Delsarte–Yudin bounds for 80 particles on the sphere S³ with the image-screened repulsion 1/r − 1/√(r² + 0.16)

N = 80 classical particles lie on the unit sphere in ℝ⁴, and r is the chord between two. The energy E sums 1/r − 1/√(r² + 0.16) over all 3160 pairs, and E₀ is its minimum.

Bounds are rounded outwards (lower ones down, upper ones up). Gaps come from the printed bounds.

Write 1/r − 1/√(r² + 0.16) as f(t), with t = x·y = 1 − r²/2. The zonal polynomials of S³ are P₁ = t, P₂ = (4t² − 1)/3, P₃ = 2t³ − t, P₄ = (16t⁴ − 12t² + 1)/5, P₅ = (16t⁵ − 16t³ + 3t)/3, P₆ = (64t⁶ − 80t⁴ + 24t² − 1)/7, … By the addition theorem, each structure factor S_k = 1 + (1/40) Σ_pairs P_k(t) is a sum of squares. For h = Σ c_k P_k,
E = 3200 c₀ − 40 h(1) + Σ_pairs (f − h) + 40 Σ_(k≥1) c_k S_k,
so E₀ ≥ 3200 c₀ − 40 h(1) if h ≤ f and c₁, c₂, … ≥ 0.

Where should h touch f? The uniform moments are ⟨t^j⟩ = 0, 1/4, 0, 1/8, 0, 5/64, 0, 7/128, 0, … If S₁ to S_m vanished, a particle's 79 partners would have Σ t^j = 80⟨t^j⟩ − 1 = −1, 19, −1, 9, −1, 21/4, −1, 27/8, −1, … up to j = m. Rule m, the Gauss or Radau quadrature for these sums, puts w partners at each root t of a polynomial. As f's derivatives are nonnegative, its Hermite interpolant there is an h ≤ f. Each has c_k ≥ 0, and proves E₀ ≥ 40 Σ w f. The last column is the rule's own 1 + Σ w P_(m+1)(t), which no real configuration can make negative. All entries are calculated from the unrounded t and w.
m | polynomial | t (w) | f(t) | lower bound | S_(m+1)
1 | 79t + 1 | −0.013 (79) | 0.02621 | 82.8 | −25
2 | (t + 1)(13t − 3) | −1 (15.63), 3/13 (63.38) | 0.009710, 0.03891 | 104.7 | −28
3 | 25t² + t − 6 | −0.510 (38.91), 0.470 (40.09) | 0.01466, 0.06598 | 128.6 | −14
4 | (t + 1)(18t² − 5t − 3) | −1 (5.5), −0.292 (43.37), 0.570 (30.13) | 0.009710, 0.01840, 0.08821 | 140.3 | −15
5 | 66t³ + 6t² − 31t − 1 | −0.717 (19.08), −0.032 (38.76), 0.658 (21.16) | 0.01215, 0.02550, 0.1206 | 150.8 | −8.7
6 | (t + 1)(24t³ − 6t² − 9t + 1) | −1 (2.5), −0.557 (25.16), 0.107 (34.43), 0.700 (16.91) | 0.009710, 0.01402, 0.03141, 0.1442 | 155.86 | −8.3
7 | 40t⁴ + 8t³ − 27t² − 3t + 2 | −0.821 (10.1), −0.350 (26.91), 0.237 (28.41), 0.733 (13.58) | 0.01115, 0.01727, 0.03940, 0.1683 | 159.27 | −4.4
8 | (t + 1)(80t⁴ − 8t³ − 48t² + 3t + 3) | −1 (1.25), −0.712 (14.28), −0.235 (26.34), 0.301 (24.92), 0.746 (12.21) | 0.009710, 0.01220, 0.01967, 0.04457, 0.1799 | 160.433 | −2.4
9 | 400t⁵ + 240t⁴ − 304t³ − 144t² + 39t + 9 | −0.901 (4.38), −0.609 (15.31), −0.167 (24.47), 0.327 (23.08), 0.750 (11.76) | 0.01046, 0.01336, 0.02133, 0.04704, 0.1837 | 160.724 | 3.2
At m = 10, the rule has a root outside (−1, 1). Rule 9 has S₁₁ = 7.7, S₁₂ = −2.0, S₁₃ = −3.2, S₁₄ = 2.2, S₁₅ = 0.44.

For an explicit h of degree 5, round the nodes to −0.7, −0.7, 0, 0, 0.7, 0.7 (doubled where h is tangent). Calculated unrounded and shown to 4 decimals, f's divided differences are
order 0: 0.0123, 0.0123, 0.0267, 0.0267, 0.1439, 0.1439
order 1: 0.0106, 0.0205, 0.0385, 0.1675, 0.6423
order 2: 0.0141, 0.0257, 0.1842, 0.6784
order 3: 0.0166, 0.1132, 0.7061
order 4: 0.069, 0.4235
order 5: 0.2532
h = 0.0123 + 0.0106(t + 0.7) + 0.0141(t + 0.7)² + 0.0166(t + 0.7)²t + 0.069(t + 0.7)²t² + 0.2532(t + 0.7)²t²(t − 0.7)
= 0.0267 + 0.0385t − 0.0157t² − 0.0109t³ + 0.2462t⁴ + 0.2532t⁵
= 0.0535 + 0.1122 P₁ + 0.1267 P₂ + 0.1212 P₃ + 0.0769 P₄ + 0.0475 P₅.
Here f − h = (t + 0.7)²t²(t − 0.7)² f⁽⁶⁾(ξ)/720 ≥ 0, h(1) = 0.538 and E₀ ≥ 149.

Rule 9 violates S₁₂ ≥ 0. Linear programs go further, with h ≤ f proved in interval arithmetic.
degree | k > 9 held at S_k ≈ 0 | nearest shells t (w) with w ≥ 0.01, uncertified | lower bound | next S_k ≤ −0.002 (k ≤ 28) | seconds
12 | 12 | −0.159 (23.98), 0.329 (22.89), 0.751 (11.73) | 160.738 | S₁₃ = −4.8 | 0.1
13 | 12, 13 | −0.081 (17.56), 0.34 (21.65), 0.752 (11.61) | 160.793 | S₁₄ = −3.0 | 0.1
14 | 12, 13, 14 | 0.024 (12.15), 0.354 (19.88), 0.752 (11.49) | 160.834 | S₁₅ = −2.7 | 0.1
15 | 12, 13, 14, 15 | 0.124 (11.17), 0.372 (17.15), 0.753 (11.39) | 160.867 | S₁₆ = −0.84 | 0.1
28 | 12, 13, 14, 15, 16, 19, 20, 23, 24, 25 | 0.154 (11.31), 0.379 (16.03), 0.753 (11.36) | 160.874 | – | 0.1

The best of 1000 numerical descents has, numerically, 11 kinds of site, with t from −1 to 0.813. Its verified energy gives 160.874 ≤ E₀ ≤ 161.280. Random positions average 247.71, so the correlation energy (the amount that the upper bound saves) is 86.43. Relative to the correlation energy, the gap is 91% at degree 1, 65% at 2, 38% at 3, 24% at 4, 12% at 5, 6.3% at 6, 2.3% at 7, 0.98% at 8, 0.64% at 9, 0.63% at 12, 0.56% at 13, 0.52% at 14, 0.48% at 15 and 0.47% at 28.

Of the remaining gap of 0.406, Σ (f − h) supplies 46.4% (all shares are uncertified, and from unrounded values). Here the trial's pairs are assigned to the relaxed optimum's nearest shell in t, for the first 7 of 10:
r | partners, relaxed | partners, trial | share of gap
0.702 | 11.4 | 11.65 | 39.9%
1.115 | 16.0 | 13.85 | 6.1%
1.301 | 11.3 | 12.85 | 0.3%
1.549 | 18.7 | 14.65 | 0.1%
1.649 | 3.05 | 10.85 | under 0.1%
1.741 | 6.54 | 2.85 | under 0.1%
1.853 | 8.87 | 10.35 | under 0.1%
The S_k supply 53.6%, with 18.6% from those that the next table leaves out. Forbidding P_k at degree 28 adds the last column to the relative gap. A 0 means zero within the solvers' tolerance.
k | c_k | relaxed S_k | trial S_k | share of gap | loss
1 | 0.131 | 0 | 2.2×10⁻⁶ | under 0.1% | 135%
2 | 0.166 | 0 | 0.00055 | 0.9% | 81%
6 | 0.0692 | 0 | 0.0097 | 6.6% | 11%
7 | 0.0377 | 0 | 0.0037 | 1.4% | 5.1%
8 | 0.0160 | 0 | 0.057 | 9.1% | 1.3%
9 | 0.00419 | 0 | 0.16 | 6.5% | 0.21%
10 | 0 | 5.0 | 5.8 | 0% | 0
11 | 0 | 3.2 | 0.89 | 0% | 0
12 | 0.00117 | 0 | 0.91 | 10.5% | 0.070%

No slack term can exceed the gap, so a ground state has every r ≥ 0.34 (by interval bounds on the last f − h; the trial's least is 0.612) and S₁ ≤ 0.406/(40c₁) ≤ 0.078, or |Σx| ≤ 2.5.